A parabolic quantum dot with Rashba coupling in a magnetic field

An electron in the continuum plane has H = ½π² + 2r² + 0.25(σ_xπ_y − σ_yπ_x) − 0.25σ_z, with π = p + 1.5(−y, x) for a field B = 3, Pauli matrices σ and ħ = m = e = 1. Enclose E, the lowest level with J = L_z + σ_z/2 = −3/2.

Bounds, including intermediate ones, are rounded outwards (lower ones down, upper ones up). Relative gaps and percentages come from the printed numbers.

The Fock–Darwin frequencies are Ω = √(4 + 2.25) = 2.5 and Ω ± B/2 = 4 and 1. With n₊ and n₋ circular quanta, L_z = n₊ − n₋ and the energy is 2.5 + 4n₊ + n₋ − 0.25σ_z. The coupling raises n₊ while turning ↑ to ↓, with the squared element (0.25·4)²(n₊ + 1)/2.5 = 0.4(n₊ + 1), and raises n₋ while turning ↓ to ↑, with 0.025(n₋ + 1). The sector is a chain with energies aᵢ and bonds bᵢ from i to i + 1:
i | n₊, n₋, spin | aᵢ | bᵢ²
0 | 0, 1, ↓ | 3.75 | 0.05
1 | 0, 2, ↑ | 4.25 | 0.4
2 | 1, 2, ↓ | 8.75 | 0.075
3 | 1, 3, ↑ | 9.25 | 0.8
4 | 2, 3, ↓ | 13.75 | 0.1
5 | 2, 4, ↑ | 14.25 | 1.2
6 | 3, 4, ↓ | 18.75 | 0.125

Read as a gauge field, the coupling costs 0.0625, and the diamagnetic inequality gives H ≥ 2 − 0.0625 − 0.25 = 1.6875. Completing a square on each mode instead leaves 2.5 − 0.25 − 0.1 for ↑ and 2.5 + 0.25 − 0.025 for ↓, so H ≥ 2.15.

Cutting the chain gives upper bounds. For lower bounds, Cauchy–Schwarz trades each bond b of the tail for shifts −w and −b²/w of its two sites. If the tail then stays above ε, there are at most as many levels below ε as negative pivots dᵢ = aᵢ − ε − bᵢ²/dᵢ₊₁.

Keep 3 sites, with w alternating between 0.014 and 0.08 from b₂ on. Site 3 becomes 9.25 − 0.08 − 0.075/0.014 ≥ 3.812857, and site 4 becomes 13.75 − 0.014 − 0.8/0.08 ≥ 3.736000. Every two sites these rise by 3.2 and 0. At ε = 3.653447:
  d₂ = 5.096553 − 0.014 ≈ 5.082553
  d₁ = 0.596553 − 0.4/5.082553 ≈ 0.5178524
  d₀ = 0.096553 − 0.05/0.5178524 ≈ 0.00000039
With no negative pivots, E ≥ 3.653447. The plain cut at ε = 3.653482 has
  d₂ = 5.096518
  d₁ = 0.596518 − 0.4/5.096518 ≈ 0.51803304
  d₀ = 0.096518 − 0.05/0.51803304 ≈ −0.00000094
With one negative pivot, E ≤ 3.653482.

Keep 5 sites, with w alternating between 0.0096 and 0.08 from b₄ on. Site 5 becomes 14.25 − 0.08 − 0.1/0.0096 ≥ 3.75333333333, and site 6 becomes 18.75 − 0.0096 − 1.2/0.08 ≥ 3.74040000000. Every two sites these rise by 2.4 and 0. At ε = 3.65344831439:
  d₄ = 10.09655168561 − 0.0096 ≈ 10.08695
  d₃ = 5.59655168561 − 0.8/10.08695 ≈ 5.5172413
  d₂ = 5.09655168561 − 0.075/5.5172413 ≈ 5.0829579354
  d₁ = 0.59655168561 − 0.4/5.0829579354 ≈ 0.51785734954
  d₀ = 0.09655168561 − 0.05/0.51785734954 ≈ 0.0000000000070
With no negative pivots, E ≥ 3.65344831439. The plain cut at ε = 3.65344831485 has
  d₄ = 10.09655168515
  d₃ = 5.59655168515 − 0.8/10.096551685 ≈ 5.5173167122
  d₂ = 5.09655168515 − 0.075/5.5173167122 ≈ 5.082958120758
  d₁ = 0.59655168515 − 0.4/5.082958120758 ≈ 0.5178573519493
  d₀ = 0.09655168515 − 0.05/0.5178573519493 ≈ −0.0000000000038
With one negative pivot, E ≤ 3.65344831485.

In exact arithmetic, with gaps relative to the oscillator energy 2.5:
sites | first w | lower | upper | relative gap | seconds
1 | 0.097 | 3.652 | 3.751 | 0.040 | 0.03
2 | 0.08 | 3.653 | 3.665 | 0.0048 | 0.04
3 | 0.014 | 3.653447 | 3.653482 | 1.4e-5 | 0.04
4 | 0.08 | 3.65344831 | 3.65344879 | 1.9e-7 | 0.04
5 | 0.0096 | 3.65344831439 | 3.65344831485 | 1.8e-10 | 0.04

The eigenstate's weights on sites 0 to 4 are about 0.84080, 0.15676, 0.00243, 6.0e-6 and 4.7e-8 (uncertified). They give ⟨σ_z⟩ ≈ −0.686. Second-order perturbation theory from site 0 gives 3.75 − 0.05/0.5 ≈ 3.65000, which is below the best lower bound by 0.14% of 2.5.

The lowest level at six values of J:
J | without the coupling | lower | upper
3/2 | 6.25 | 6.07856 | 6.07857
1/2 | 2.25 | 2.16270 | 2.16271
−1/2 | 2.75 | 2.69720 | 2.69721
−3/2 | 3.75 | 3.65344 | 3.65345
−5/2 | 4.75 | 4.61524 | 4.61525
−7/2 | 5.75 | 5.58090 | 5.58091
Of these, J = 1/2 is the lowest. Any other J has n₊ ≥ 2 or n₋ ≥ 4, so its quanta carry at least 4. Completing squares with a share 0.15 of that energy absorbs the coupling, and leaves at least 2.5 + 0.85·4 + min(−0.25 − 0.1/0.15, 0.25 − 0.025/0.15) ≥ 4.983, so J = 1/2 is the ground state.